A donor in a parabolic dot and a magnetic field

The confinement has ω_x = 2, ω_y = 2 and ω_z = 2, and B = 0.25 lies along z. In effective atomic units and without spin, H = ½(p + A)² + 2x² + 2y² + 2z² − 1/r, with A = (−0.125y, 0.125x, 0). Enclose E, the lowest level with L_z = m = −2 and odd parity under z → −z, in the 3D continuum.

Bounds, including intermediate ones, are rounded outwards (lower ones down, upper ones up). Gaps and percentages come from the printed numbers.

In this sector H = H₀ − 1/r with H₀ = ½p² + (257/128)ρ² + 2z² − 0.25, where ρ² = x² + y². Its transverse frequency is 2.004. Its spectrum in the sector starts at E₀ = 3·2.004 + 1.5·2 − 0.25 ≈ 8.762.

Dropping the harmonic terms leaves the Coulomb level n = 4, so E ≥ −1/32 − 0.25. By the diamagnetic inequality in the half-space z > 0, 0.08(p + A)² − 1/r ≥ −0.125/0.16. The rest of H is at least 8.0476, so E ≥ 7.2663. The tangent (257/128)ρ² ≥ 4.0027 − 1.995/ρ² turns |m| = 2 into 0.1 and n into 2.1, so dropping the well in z, E ≥ 3.6393. Giving 0.0405p² to the attraction puts its level n = 4 at −0.03125/0.081. Then H₀ − 0.0405p² starts at 9.0117·√0.919 − 0.25 ≥ 8.3890. Together, E ≥ 8.0031. From above, the trial function r³ e^(−λr) with nℓ = 4f has ⟨H⟩ = 0.5λ² − 0.25λ − 0.25 + (5775/128)/λ², and λ = 3.1 gives E ≤ 8.4749.

To prove E ≥ ε, show that H − ε has no negative eigenvalue. For a share t of the kinetic energy, write H − ε = [t(p² + λ²)/2 − 1/r] + W. The bracket is diagonal in the Sturmians, which are Coulomb functions with the common exponent λ and ⟨1/r⟩ = 1. Its entries are tλn − 1, with n = radial nodes + ℓ + 1, so only the first few are negative. If W ≥ 0, then W ≥ WP(PWP)⁻¹PW for any projector P (Aronszajn), and with P on a few Sturmians that leaves a finite matrix. For one function φ, with w = ⟨s, Wφ⟩ on each Sturmian s, the determinant changes sign, so that one negative eigenvalue is lifted, if ⟨φ, Wφ⟩ + Σw²/(tλn − 1) < 0. Sturmians left out of a table have w = 0.

Take t = 0.0592, λ = 4 and ε = 8.0172. Then H₀ − 0.0296p² starts at 9.0117·√0.9408 − 0.25 ≥ 8.4908. That is at least ε + tλ²/2 = 8.4908, so W ≥ 0. For the single Sturmian φ with nℓ = 4f,
  Wφ = [15.0528/r − 16.2672 + (257/128)ρ² + 2z²]φ.
The table has each operator's element between s and φ at λ = 1. By scaling, w is their sum with the weights −16.2672/4 = −4.0668, 2.0078125/4³ ≈ 0.03137207 and 2/4³ = 0.03125, plus 15.0528 for s = φ.
s (nℓ) | overlap | ρ² | z² | w | tλn − 1 | w²/(tλn − 1)
4f | 4 | 60 | 30 | 1.605 | −0.0528 | −48.79
5f | −√2 | −45√2 | −45√2/2 | 2.760 | 0.184 | 41.40
6f | 0 | 30 | 15 | 1.410 | 0.4208 | 4.725
6h | 0 | −12√5 | 12√5 | −0.003275 | 0.4208 | 2.5e-5
7f | 0 | −√30 | −√30/2 | −0.2574 | 0.6576 | 0.1008
7h | 0 | 2√15 | −2√15 | 9.456e-4 | 0.6576 | 1.4e-6
The last column and ⟨φ, Wφ⟩ = 1.605 add up to −0.96 < 0. That lifts the bracket's only negative entry, so E ≥ 8.0172.

Now P takes all Sturmians with n ≤ N. The upper bound is Rayleigh–Ritz's in the same shells, with its own λ, and both are checked in interval arithmetic.
N | functions | λ | t | lower | upper | gap/binding | seconds, given λ
4 | 1 | 3.5 | 0.06915 | 8.020 | 8.52 | 0.68 | 0.01
5 | 2 | 4.5 | 0.0504 | 8.021 | 8.15 | 0.17 | 0.01
6 | 4 | 4 | 0.05876 | 8.0228 | 8.060 | 0.050 | 0.01
8 | 9 | 4 | 0.05874 | 8.02310 | 8.0261 | 0.0041 | 0.02
10 | 16 | 4 | 0.05874 | 8.023108 | 8.02335 | 3.3e-4 | 0.02
13 | 30 | 5 | 0.0433 | 8.023105 | 8.0231691 | 8.7e-5 | 0.03
17 | 56 | 6 | 0.0327 | 8.02316051 | 8.02316123 | 9.7e-7 | 0.03
λ and t are only roughly tuned in each row, so a row can do worse than an earlier bound. With E₀ ≈ 8.761707328, the binding energy obeys 0.73854609 ≤ E₀ − E ≤ 0.73854682, and relative gaps use its lower end. The earlier lower bounds fall short of the best upper one by 1120% (free atom), 102% (diamagnetic inequality), 594% (tangent), 2.7% (shared kinetic energy) and 0.81% (one-function projection).

Keeping only the lowest angular momenta, at N = 13 and the same λ, with t searched afresh:
max ℓ | its weight in ψ at N = 17 (uncertified) | lower | upper
3 | 0.99999918 | 8.023099 | 8.023173
5 | 8.2e-7 | 8.023105 | 8.0231691
7 | <1e-12 | 8.023105 | 8.0231691
9 | <1e-12 | 8.023105 | 8.0231691

The best Ritz function's moments (uncertified), with the first trial's in brackets, are ⟨1/r⟩ ≈ 0.747 (0.775), ⟨ρ²⟩ ≈ 1.44 (1.56) and ⟨z²⟩ ≈ 0.720 (0.780).

Varying B:
B | E₀ | binding at least | at most
0.0875 | 8.914 | 0.73812 | 0.73816
0.175 | 8.831 | 0.73830 | 0.73831
0.25 | 8.762 | 0.73854 | 0.73855
0.35 | 8.673 | 0.73899 | 0.73900

The sector's lowest level of H + gρ² is concave in g, and its slope is the mean ⟨ρ²⟩. So the chords between lower bounds at ±g and E ≤ 8.02316123 enclose that mean.
g | lower at g | lower at −g | mean ≥ | ≤
0.6 | 8.83074483 | 7.08805921 | 1.34 | 1.56
0.06 | 8.10874086 | 7.93633955 | 1.426 | 1.448
0.006 | 8.03177348 | 8.01453512 | 1.4353 | 1.4377
The magnetic moment is −dE/dB = 1 − 0.0625⟨ρ²⟩, so it lies between 0.91014 and 0.91030.